Sobolev-type inequalities for a linear-plus-cubic potential in three dimensions

(a) A particle in three dimensions has H = −∇² + V with V = 9r³ + 2r (ħ²/2m = 1). E₀ is its lowest energy with angular momentum ℓ = 1. Bound E₀ from below by integrals over the classically allowed region.
(b) As in (a), with V = 9r³ + 4r.
(c) As in (a), with V = 9r³ + 9r.

Bounds are rounded outwards (lower ones down, upper ones up), and integrals are rounded up. Gaps and percentages come from the rounded numbers as printed.

(a) Writing ψ = rYf(r), with Y a spherical harmonic, makes f a radial function in 5 dimensions, with ∇²f = f″ + 4f′/r and weight r⁴.

On the line, a well −v binds with energy at most κ², where κ^(2p − 1) = Cₚ∫vᵖ, C₁ = 1/2, C₂ = 3/16 and C₃ = 5/36 (Keller's sharp form of Sobolev's inequality). In the variable ln r, H ≥ μ says that the well r²(μ − V) binds with κ ≤ 3/2. V increases, so for μ = V(R) it is enough that Cₚ∫r^(2p − 1)(μ − V)ᵖ dr over (0, R) is at most (3/2)^(2p − 1).

With r = Rs, μ − V = a(1 − s³) + b(1 − s), where a = 9R³ and b = 2R. Let Iₚ = ∫r^(2p − 1)(μ − V)ᵖ over (0, R).

I₁ = R²(3a/10 + b/6) = 27R⁵/10 + R³/3. At R = 0.99, with each term rounded up, that is at most 2.568 + 0.324 = 2.892, within the allowed 3, so E₀ ≥ 9·0.99³ + 2·0.99 > 10.712.

I₂ = R⁴(9a²/140 + 9ab/140 + b²/60) = 729R¹⁰/140 + 81R⁸/70 + R⁶/15. At R = 1.11, with each term rounded up, that is at most 14.79 + 2.67 + 0.13 = 17.59, within the allowed 18, so E₀ ≥ 9·1.11³ + 2·1.11 > 14.528.

I₃ = R⁶(a³/60 + 131a²b/5460 + 109ab²/9240 + b³/504) = 243R¹⁵/20 + 3537R¹³/910 + 327R¹¹/770 + R⁹/63. At R = 1.08, with each term rounded up, that is at most 38.55 + 10.58 + 1 + 0.04 = 50.17, within the allowed 2187/40, so E₀ ≥ 9·1.08³ + 2·1.08 > 13.497.

Upper bound. The mean energy of any trial state is at least E₀. The state f = e^(−a²r²/2) has ⟨rⁿ⁺²⟩/⟨rⁿ⟩ = (n + 5)/(2a²) and ⟨r⟩ = 8/(3√π·a), and kinetic energy 5a²/2. So ⟨H⟩ = 5a²/2 + 72/(√π·a³) + 16/(3√π·a), which has a minimum near a = 1.93, and a = 19/10 gives E₀ ≤ 361/40 + 72000/(6859√π) + 160/(57√π) < 16.532.

So 14.528 ≤ E₀ ≤ 16.532, a gap of 12% of the height above the bottom of the well. Numerically (uncertified) E₀ ≈ 16.4960. On the same scale the lower bounds 10.712, 14.528 and 13.497 miss it by 35%, 12% and 18%, and the upper by 0.22%.

(b) With r = Rs, μ − V = a(1 − s³) + b(1 − s), where a = 9R³ and b = 4R.

I₁ = R²(3a/10 + b/6) = 27R⁵/10 + 2R³/3. At R = 0.95, with each term rounded up, that is at most 2.09 + 0.572 = 2.662, within the allowed 3, so E₀ ≥ 9·0.95³ + 4·0.95 = 92131/8000 > 11.516.

I₂ = R⁴(9a²/140 + 9ab/140 + b²/60) = 729R¹⁰/140 + 81R⁸/35 + 4R⁶/15. At R = 1.09, with each term rounded up, that is at most 12.33 + 4.62 + 0.45 = 17.4, within the allowed 18, so E₀ ≥ 9·1.09³ + 4·1.09 > 16.015.

I₃ = R⁶(a³/60 + 131a²b/5460 + 109ab²/9240 + b³/504) = 243R¹⁵/20 + 3537R¹³/455 + 654R¹¹/385 + 8R⁹/63. At R = 1.06, with each term rounded up, that is at most 29.12 + 16.59 + 3.23 + 0.22 = 49.16, within the allowed 2187/40, so E₀ ≥ 9·1.06³ + 4·1.06 > 14.959.

Upper bound. The state f = e^(−a²r²/2) has ⟨rⁿ⁺²⟩/⟨rⁿ⟩ = (n + 5)/(2a²) and ⟨r⟩ = 8/(3√π·a), and kinetic energy 5a²/2. So ⟨H⟩ = 5a²/2 + 72/(√π·a³) + 32/(3√π·a), which has a minimum near a = 1.96, and a = 2 gives E₀ ≤ 10 + 9/√π + 16/(3√π) = 10 + 43/(3√π) < 18.087.

So 16.015 ≤ E₀ ≤ 18.087, a gap of 11% of the height above the bottom of the well. Numerically (uncertified) E₀ ≈ 18.0514. On the same scale the lower bounds 11.516, 16.015 and 14.959 miss it by 36%, 11% and 17%, and the upper by 0.20%.

(c) With r = Rs, μ − V = a(1 − s³) + b(1 − s), where a = 9R³ and b = 9R.

I₁ = R²(3a/10 + b/6) = 27R⁵/10 + 3R³/2. At R = 0.9, with each term rounded up, that is at most 1.595 + 1.094 = 2.689, within the allowed 3, so E₀ ≥ 9·0.9³ + 9·0.9 = 14661/1000 > 14.66.

I₂ = R⁴(9a²/140 + 9ab/140 + b²/60) = 729R¹⁰/140 + 729R⁸/140 + 27R⁶/20. At R = 1.045, with each term rounded up, that is at most 8.09 + 7.41 + 1.76 = 17.26, within the allowed 18, so E₀ ≥ 9·1.045³ + 9·1.045 > 19.67.

I₃ = R⁶(a³/60 + 131a²b/5460 + 109ab²/9240 + b³/504) = 243R¹⁵/20 + 31833R¹³/1820 + 26487R¹¹/3080 + 81R⁹/56. At R = 1.02, with each term rounded up, that is at most 16.36 + 22.63 + 10.7 + 1.73 = 51.42, within the allowed 2187/40, so E₀ ≥ 9·1.02³ + 9·1.02 > 18.73.

Upper bound. The state f = e^(−a²r²/2) has ⟨rⁿ⁺²⟩/⟨rⁿ⟩ = (n + 5)/(2a²) and ⟨r⟩ = 8/(3√π·a), and kinetic energy 5a²/2. So ⟨H⟩ = 5a²/2 + 72/(√π·a³) + 24/(√π·a), which has a minimum near a = 2.04, and a = 33/16 gives E₀ ≤ 5445/512 + 32768/(3993√π) + 128/(11√π) < 21.83.

So 19.67 ≤ E₀ ≤ 21.83, a gap of 9.9% of the height above the bottom of the well. Numerically (uncertified) E₀ ≈ 21.820. On the same scale the lower bounds 14.66, 19.67 and 18.73 miss it by 33%, 9.9% and 14%, and the upper by 0.046%.